Three particles on a line with contact forces, of masses 2, 2 and 1

In the 1D continuum (ħ = 1), three particles with masses 2, 2 and 1 have
H = p₁²/4 + p₂²/4 + p₃²/2 − 2δ(x₁₂) − 3δ(x₁₃) − δ(x₂₃).
E is the bottom of the spectrum at zero total momentum, with no exchange symmetry imposed. Here xᵢⱼ = xᵢ − xⱼ.

Final and intermediate bounds are rounded outwards (lower ones down, upper ones up). Percentage gaps come from the printed bounds.

1. Pairs. If the momentum k is conjugate to a separation x, the lowest level of ak² − gδ(x) is −g²/(4a). A sum of such terms is at least the sum of their minima, and repulsions can be dropped. If each particle splits its kinetic energy equally among its pairs, they get a = 1/4, 3/8, 3/8, and E ≥ −(4/(1/4) + 9/(3/8) + 1/(3/8))/4 = −32/3 ≥ −10.667.

2. Better shares. Each of these momenta is conjugate to its pair's separation, and is squared using p₁ + p₂ + p₃ = 0:
k₁₂ = p₁/3 − 2p₂/3, k₁₂² = p₁²/3 + 2p₂²/3 − 2p₃²/9
k₁₃ = 0.28p₁ − 0.72p₃, k₁₃² = 0.28p₁² − 0.2016p₂² + 0.72p₃²
k₂₃ = p₂/2 − p₃/2, k₂₃² = −p₁²/4 + p₂²/2 + p₃²/2
The kinetic energy is at least 0.388k₁₂² + 0.646k₁₃² + 0.242k₂₃², term by term:
p₁²: (1/3)·0.388 + 0.28·0.646 − (1/4)·0.242 ≤ 1/4
p₂²: (2/3)·0.388 − 0.2016·0.646 + (1/2)·0.242 ≤ 1/4
p₃²: −(2/9)·0.388 + 0.72·0.646 + (1/2)·0.242 ≤ 1/2
So E ≥ −(4/0.388 + 9/0.646 + 1/0.242)/4 ≥ −7.094.

3. Local energy. The kinks of ψ = exp(−(2/3)(3|x₁₂| + 3|x₁₃| + |x₂₃|)) cancel every δ. With the particles in a given order, ψ decays along each gap at a rate that sums the coefficients across it. Let Q = Σ (change of rate at a particle)²/(its mass). With rates in units of 2/3, Hψ/ψ = −(2/9)Q. Up to symmetry the orders are
123: rates 6, 4; Q = 6²/2 + 2²/2 + 4² = 36
132: rates 6, 4; Q = 6²/2 + 2² + 4²/2 = 30
213: rates 4, 4; Q = 4²/2 + 4² = 24
By Barta's inequality the worst order, 123, gives E ≥ −(2/9)·36 = −8.

4. The same ψ as a trial state. An order's weight is its relative multiplicity (1 unless marked) over the product of its rates:
Σ weights = 1/24 + 1/24 + 1/16 = 7/48 ≤ 0.14584,
Σ weights·Q = 36/24 + 30/24 + 24/16 = 4.25,
so E ≤ −(2/9)·4.25/0.14584 ≤ −6.475.

Result: −7.094 ≤ E ≤ −6.475. Relative to the trial state's total binding, 6.475, the gaps are 64.7% (equal shares), 9.6% (tuned shares) and 23.6% (local energy). Orders equivalent to 123 hold 28.6% of ψ², and those equivalent to 213, with the largest weight, hold 42.9%.

The same argument bounds each pair of fragments. Their largest Q add up to one of these values, each shown for one split:
23 and 1: 1²/2 + 1² = 3/2
13 and 2: 3²/2 + 3² = 27/2
12 and 3: 3²/2 + 3²/2 = 9
So the break-up threshold is at least −(2/9)·(27/2) = −3, and the cluster is bound by at least 3.475.

Second case. Three particles with masses 2, 2 and 1 have
H = p₁²/4 + p₂²/4 + p₃²/2 − δ(x₁₂) − δ(x₁₃) − 3δ(x₂₃).

1. Pairs. If each particle splits its kinetic energy equally among its pairs, they get a = 1/4, 3/8, 3/8, and E ≥ −(1/(1/4) + 1/(3/8) + 9/(3/8))/4 = −23/3 ≥ −7.667.

2. Better shares. Each of these momenta is conjugate to its pair's separation, and is squared using p₁ + p₂ + p₃ = 0:
k₁₂ = 3p₁/4 − p₂/4, k₁₂² = 3p₁²/4 + p₂²/4 − 3p₃²/16
k₁₃ = 2p₁/3 − p₃/3, k₁₃² = 2p₁²/3 − 2p₂²/9 + p₃²/3
k₂₃ = 0.36p₂ − 0.64p₃, k₂₃² = −0.2304p₁² + 0.36p₂² + 0.64p₃²
The kinetic energy is at least 0.271k₁₂² + 0.311k₁₃² + 0.698k₂₃², term by term:
p₁²: (3/4)·0.271 + (2/3)·0.311 − 0.2304·0.698 ≤ 1/4
p₂²: (1/4)·0.271 − (2/9)·0.311 + 0.36·0.698 ≤ 1/4
p₃²: −(3/16)·0.271 + (1/3)·0.311 + 0.64·0.698 ≤ 1/2
So E ≥ −(1/0.271 + 1/0.311 + 9/0.698)/4 ≥ −4.950.

3. Local energy. The kinks of ψ = exp(−(1/3)(3|x₁₂| + 2|x₁₃| + 6|x₂₃|)) cancel every δ. With rates in units of 1/3, Hψ/ψ = −(1/18)Q. Up to symmetry the orders are
123: rates 5, 8; Q = 5²/2 + 3²/2 + 8² = 81
132: rates 5, 9; Q = 5²/2 + 4² + 9²/2 = 69
213: rates 9, 8; Q = 9²/2 + 1²/2 + 8² = 105
By Barta's inequality the worst order, 213, gives E ≥ −(1/18)·105 = −35/6 ≥ −5.834.

4. The same ψ as a trial state.
Σ weights = 1/40 + 1/45 + 1/72 = 11/180 ≤ 0.061112,
Σ weights·Q = 81/40 + 69/45 + 105/72 = 301/60 ≥ 5.0166,
so E ≤ −(1/18)·5.0166/0.061112 ≤ −4.560.

Result: −4.950 ≤ E ≤ −4.560. Relative to the trial state's total binding, 4.560, the gaps are 68.1% (equal shares), 8.6% (tuned shares) and 27.9% (local energy). Orders equivalent to 213 hold 22.7% of ψ², and those equivalent to 123, with the largest weight, hold 40.9%.

The same argument bounds each pair of fragments. Their largest Q add up to one of these values, each shown for one split:
23 and 1: 6²/2 + 6² = 54
13 and 2: 2²/2 + 2² = 6
12 and 3: 3²/2 + 3²/2 = 9
So the break-up threshold is at least −(1/18)·54 = −3, and the cluster is bound by at least 1.56.

Third case. Three particles with masses 1, 2 and 2 have
H = p₁²/2 + p₂²/4 + p₃²/4 − 4δ(x₁₂) − 3δ(x₁₃) − 3δ(x₂₃).

1. Pairs. If each particle splits its kinetic energy equally among its pairs, they get a = 3/8, 3/8, 1/4, and E ≥ −(16/(3/8) + 9/(3/8) + 9/(1/4))/4 = −77/3 ≥ −25.67.

2. Better shares. Each of these momenta is conjugate to its pair's separation, and is squared using p₁ + p₂ + p₃ = 0:
k₁₂ = 5p₁/8 − 3p₂/8, k₁₂² = 5p₁²/8 + 3p₂²/8 − 15p₃²/64
k₁₃ = 0.6p₁ − 0.4p₃, k₁₃² = 0.6p₁² − 0.24p₂² + 0.4p₃²
k₂₃ = 0.4p₂ − 0.6p₃, k₂₃² = −0.24p₁² + 0.4p₂² + 0.6p₃²
The kinetic energy is at least 0.545k₁₂² + 0.407k₁₃² + 0.358k₂₃², term by term:
p₁²: (5/8)·0.545 + 0.6·0.407 − 0.24·0.358 ≤ 1/2
p₂²: (3/8)·0.545 − 0.24·0.407 + 0.4·0.358 ≤ 1/4
p₃²: −(15/64)·0.545 + 0.4·0.407 + 0.6·0.358 ≤ 1/4
So E ≥ −(16/0.545 + 9/0.407 + 9/0.358)/4 ≥ −19.16.

3. Local energy. The kinks of ψ = exp(−(1/3)(8|x₁₂| + 6|x₁₃| + 9|x₂₃|)) cancel every δ. With rates in units of 1/3, Hψ/ψ = −(1/18)Q. Up to symmetry the orders are
123: rates 14, 15; Q = 14² + 1²/2 + 15²/2 = 309
132: rates 14, 17; Q = 14² + 3²/2 + 17²/2 = 345
213: rates 17, 15; Q = 17²/2 + 2² + 15²/2 = 261
By Barta's inequality the worst order, 132, gives E ≥ −(1/18)·345 = −115/6 ≥ −19.17.

4. The same ψ as a trial state.
Σ weights = 1/210 + 1/238 + 1/255 = 23/1785 ≤ 0.012886,
Σ weights·Q = 309/210 + 345/238 + 261/255 = 2347/595 ≥ 3.9445,
so E ≤ −(1/18)·3.9445/0.012886 ≤ −17.00.

Result: −19.16 ≤ E ≤ −17.00. Relative to the trial state's total binding, 17.00, the gaps are 51.0% (equal shares), 12.7% (tuned shares) and 12.8% (local energy). Orders equivalent to 132 hold 32.6% of ψ², and those equivalent to 123, with the largest weight, hold 37.0%.

The same argument bounds each pair of fragments. Their largest Q add up to one of these values, each shown for one split:
23 and 1: 9²/2 + 9²/2 = 81
13 and 2: 6² + 6²/2 = 54
12 and 3: 8² + 8²/2 = 96
So the break-up threshold is at least −(1/18)·96 ≥ −5.34, and the cluster is bound by at least 11.66.